Sharing the kinetic energy among the terms of a Coulomb-plus-two-thirds-power potential for bottom–charm mesons

In the continuum in three dimensions, H = −0.4∇² + V(r), in GeV and GeV⁻¹, for a reduced mass of 1.25, with V(r) = −0.4/r + 0.4r^(2/3). Bound the lowest level E for ℓ = 0, ℓ = 1 and ℓ = 3 by splitting H into two one-term problems. Errors, in brackets, are relative to the kinetic energy.

Bounds are rounded outwards (lower ones down, upper ones up), and the scaled levels ε are rounded down. Errors come from the printed numbers.

Give each term a share x of T = −0.4∇². The lowest level of a sum is at least the sum of the lowest levels, which by scaling are 0.4ε/x for −0.4/r and 0.4x^(1/4) ε for 0.4r^(2/3). Each ε is the level for coefficients of unit size. It depends on λ, where the centrifugal term is (λ² − ¼)/r². For −1/r, ε = −1/(1 + 2λ)². Validated node counts bound ε from below in the other cases. The best shares make ⟨T⟩ equal in the pieces' own ground states. Next, λ²/r² can have its own shares y, so that a piece's kinetic part is proportional to x(−d²/dr² − 1/(4r²)) + yλ²/r², and its own λ is λ√(y/x). The best y make the pieces agree on ⟨1/r²⟩ too. Moments are uncertified, as is a piece's slack, which is its energy in the true state minus its lowest level. Errors are measured from the middle of the true level's interval.

For ℓ = 0, λ = 0.5, and the true level has 0.490569 < E < 0.490570, ⟨T⟩ ≈ 0.355 and ⟨1/r²⟩ ≈ 1.54. With ε = −0.25 and 2.0223, equal shares give −0.2000 + 0.6802, or E ≥ 0.480 (3.0%), and ⟨T⟩ ≈ 0.400 and 0.340. Shares 0.53 and 0.47 give −0.188679 + 0.669777, or E ≥ 0.4810 (2.7%), with ⟨T⟩ ≈ 0.356 and 0.356, and ⟨1/r²⟩ ≈ 1.78 and 1.33. With both kinds of share:
term | x | y | own λ | ε | level | ⟨1/r²⟩ | share of slack
−0.4/r | 0.41 | 0.67 | 0.63917 | −0.192648 | −0.18795 | 1.57 | 59%
0.4r^(2/3) | 0.59 | 0.33 | 0.37394 | 1.92488 | 0.67480 | 1.57 | 41%
This sums to E ≥ 0.4868 (1.1%), so y removes 61% of the error. The radial function exp(−½r/b) has ⟨H⟩ ≈ 0.1/b² − 0.2/b + 0.80244b^(2/3). At b = 0.524 that is 0.3642 − 0.3817 + 0.5216, so E ≤ 0.505 (4.1%). The radial function exp(−½(r/b)^1.3) has ⟨H⟩ ≈ 0.2355966/b² − 0.303065/b + 0.582121b^(2/3). At b = 0.814 that is 0.355566 − 0.372316 + 0.507492, so E ≤ 0.49075 (0.051%).

For ℓ = 1, λ = 1.5, and the true level has 0.90015225 < E < 0.90015226, ⟨T⟩ ≈ 0.338 and ⟨1/r²⟩ ≈ 0.251. With ε = −0.0625 and 2.67463, equal shares give −0.0500 + 0.8996, or E ≥ 0.849 (15%), and ⟨T⟩ ≈ 0.100 and 0.450. Shares 0.271 and 0.729 give −0.09225 + 0.98857, or E ≥ 0.8963 (1.1%), with ⟨T⟩ ≈ 0.340 and 0.339, and ⟨1/r²⟩ ≈ 0.284 and 0.243. With both kinds of share:
term | x | y | own λ | ε | level | ⟨1/r²⟩
−0.4/r | 0.15 | 0.326 | 2.2113 | −0.0340075 | −0.090687 | 0.252
0.4r^(2/3) | 0.85 | 0.674 | 1.3357 | 2.57863 | 0.990384 | 0.252
This sums to E ≥ 0.89969 (0.14%), so y removes 88% of the error. The radial function r exp(−½(r/b)^1.5) has ⟨H⟩ ≈ 0.4859334/b² − 0.21662918/b + 0.658166255b^(2/3). At b = 1.2 that is 0.33745375 − 0.18052432 + 0.74322979, so E ≤ 0.9001593 (0.0021%).

For ℓ = 3, λ = 3.5, and the true level has 1.3623017 < E < 1.3623018, ⟨T⟩ ≈ 0.403 and ⟨1/r²⟩ ≈ 0.0671. With ε = −0.015625 and 3.64725, equal shares give −0.0125 + 1.2268, or E ≥ 1.214 (37%), and ⟨T⟩ ≈ 0.0250 and 0.613. Shares 0.125 and 0.875 give −0.05000 + 1.41100, or E ≥ 1.3610 (0.32%), with ⟨T⟩ ≈ 0.400 and 0.403, and ⟨1/r²⟩ ≈ 0.0714 and 0.0666. With both kinds of share:
term | x | y | own λ | ε | level | ⟨1/r²⟩
−0.4/r | 0.056 | 0.138 | 5.4943 | −0.00695763 | −0.0496974 | 0.0674
0.4r^(2/3) | 0.944 | 0.862 | 3.3445 | 3.58108 | 1.4119425 | 0.0671
This sums to E ≥ 1.362245 (0.014%), so y removes 96% of the error. The radial function r³ exp(−½(r/b)^1.6) has ⟨H⟩ ≈ 0.9198297/b² − 0.1497209/b + 0.8038851b^(2/3). At b = 1.51 that is 0.4034164 − 0.0991529 + 1.0580640, so E ≤ 1.362328 (0.0065%).